Extended Bose–Hubbard model on the Lieb lattice at filling 1

Each site of the infinite Lieb lattice (A sites at the corners of squares and B sites on their edges) holds any number of bosons, n = b†b. An A site (1/3 of all) has 4 neighbours, and a B site has 2 neighbours.
H = −Σ_⟨ij⟩ K_ij + 3 Σ_⟨ij⟩ n_i n_j + Σ u_i, with K_ij = b_i†b_j + h.c. and u = (5/2)n(n − 1).
Bound e, the lowest energy per site at mean density ⟨n⟩ = 1.

Bounds and percentage ranges are rounded outwards (lower ends down, upper ends up). Gaps and other percentages come from the printed numbers.

Anderson's bound writes H as a sum of overlapping cluster Hamiltonians h, each at least its lowest level. A chemical potential handles the density: replacing u by v = u − 3.8n shifts e by −3.8. Each h conserves N = Σ n, so small N can be diagonalized (levels at or near the minimum are rounded down, to certified floors). For the tail of large N, h is bounded by a sum of one-site floors, since ±K_ij ≤ n_i + n_j, and n_i n_j ≥ 0.
A bond, from A to B, has h = −K₁₂ + 3n₁n₂ + ¼v₁ + ½v₂. On |0, 2⟩, |1, 1⟩, |2, 0⟩ it is [−1.3, −√2, 0; −√2, 0.15, −√2; 0, −√2, −0.65]. For N = 0…6 the lowest levels are 0, −2.532, −2.5335, −0.371, 2.766, 6.926, 12.283. For whole n the floor is 0.625n² − 2.575n ≥ 3n − 12.3 on A and 1.25n² − 4.15n ≥ 3n − 10.2 on B, so h ≥ 3N − 22.5, which is at least −1.5 from N = 7 on. So e ≥ 3.8 + 4/3 × (−2.5335) ≥ 0.422.

For the star of bonds around an A site, let h be u − 5.07n at the centre, plus the mean of 2u − 10.14n − 4K + 12n n_centre over its 4 neighbours. For N = 0…9 the lowest levels are 0, −6.17, −8.762, −9.845, −11.146, −11.714, −11.7162, −11.425, −10.942, −8.956, and none is below −6.564 from there to N = 18. For whole n the floor is 2.5n² − 11.57n ≥ 6n − 30.28 on the centre and 1.25n² − 4.785n ≥ 6n − 23.14 on each of 4 tips, so h ≥ 6N − 122.84, which is at least −8.84 from N = 19 on. The stars add up to H with u replaced by u − 5.07n, so e ≥ 5.07 + 1/3 × (−11.7162) ≥ 1.164.

Trial states bound e from above. The best Gutzwiller product of one-site states that was found has probabilities P(0), P(1), … ≈ 0.927, 0.071, 0.002, <0.001, … with |⟨b⟩| = 0.27 on A, and 0.005, 0.538, 0.446, 0.011, <0.001, … with |⟨b⟩| = 0.87 on B. From its unrounded amplitudes, on-site energy 1.598, neighbours' interaction 0.4403 and hopping −0.6335 give e ≤ 1.405. Products of clusters of 2 and 1 sites, holding 1/4 of the bonds, give 1.370. Those of 4 sites, holding 9/16 of the bonds, give 1.318.

In the table, a cluster's bonds first have equal weights within a class, each with its share of its ends. Then each u, n, K_ij and n_i n_j gets its own weight. The chemical potential is optimized for every entry. Sectors up to the listed N (lower for a row's smaller clusters) are certified one by one, on symmetric states, which hold the lowest level by Perron–Frobenius. A double star is a bond and every bond that touches it. An asterisk means that the tail's floor is reached, so a higher N could do better. Gaps from the reweighted bounds to 1.318 are relative to T = 0.782, the size of the hopping energy in the cluster product.
clusters | sites | N ≤ | states in the largest sector | e ≥ (equal) | e ≥ (reweighted) | gap | seconds
bonds | 2 | 24 | 25 | 0.422 | 0.422 | 115% | 0.1
stars | 5, 3 | 22 | 973 | 0.973 | 1.164 | 20% | 1
double stars | 6 | 26 | 36101 | 1.082 | 1.165* | 20% | 56

For the double stars, leaving the weights of n, of u or of the bonds unoptimized gives 1.162, 1.162 or 1.113. With all weights free, also making equivalent sites agree on every P(n) up to n = 4 gives 1.167. Thus 1.167 ≤ e ≤ 1.318, and the Gutzwiller bound is too high by 11% to 31% of T.

With the hopping scaled by s, using reweighted stars:
s | e ≥ | Gutzwiller e ≤ | its largest |⟨b⟩|
1/4 | 1.638 | 1.654 | 0.72
1/2 | 1.549 | 1.612 | 0.75
3/4 | 1.393 | 1.534 | 0.80
5/4 | 0.856 | 1.214 | 0.92
3/2 | 0.466 | 0.951 | 0.97
2 | −0.541 | 0.201 | 1.02
As e is concave in s, the true hopping energy at s = 1 is at least (0.466 − 1.318)/0.5 = −1.704 and at most (1.318 − 1.549)/0.5 = −0.462.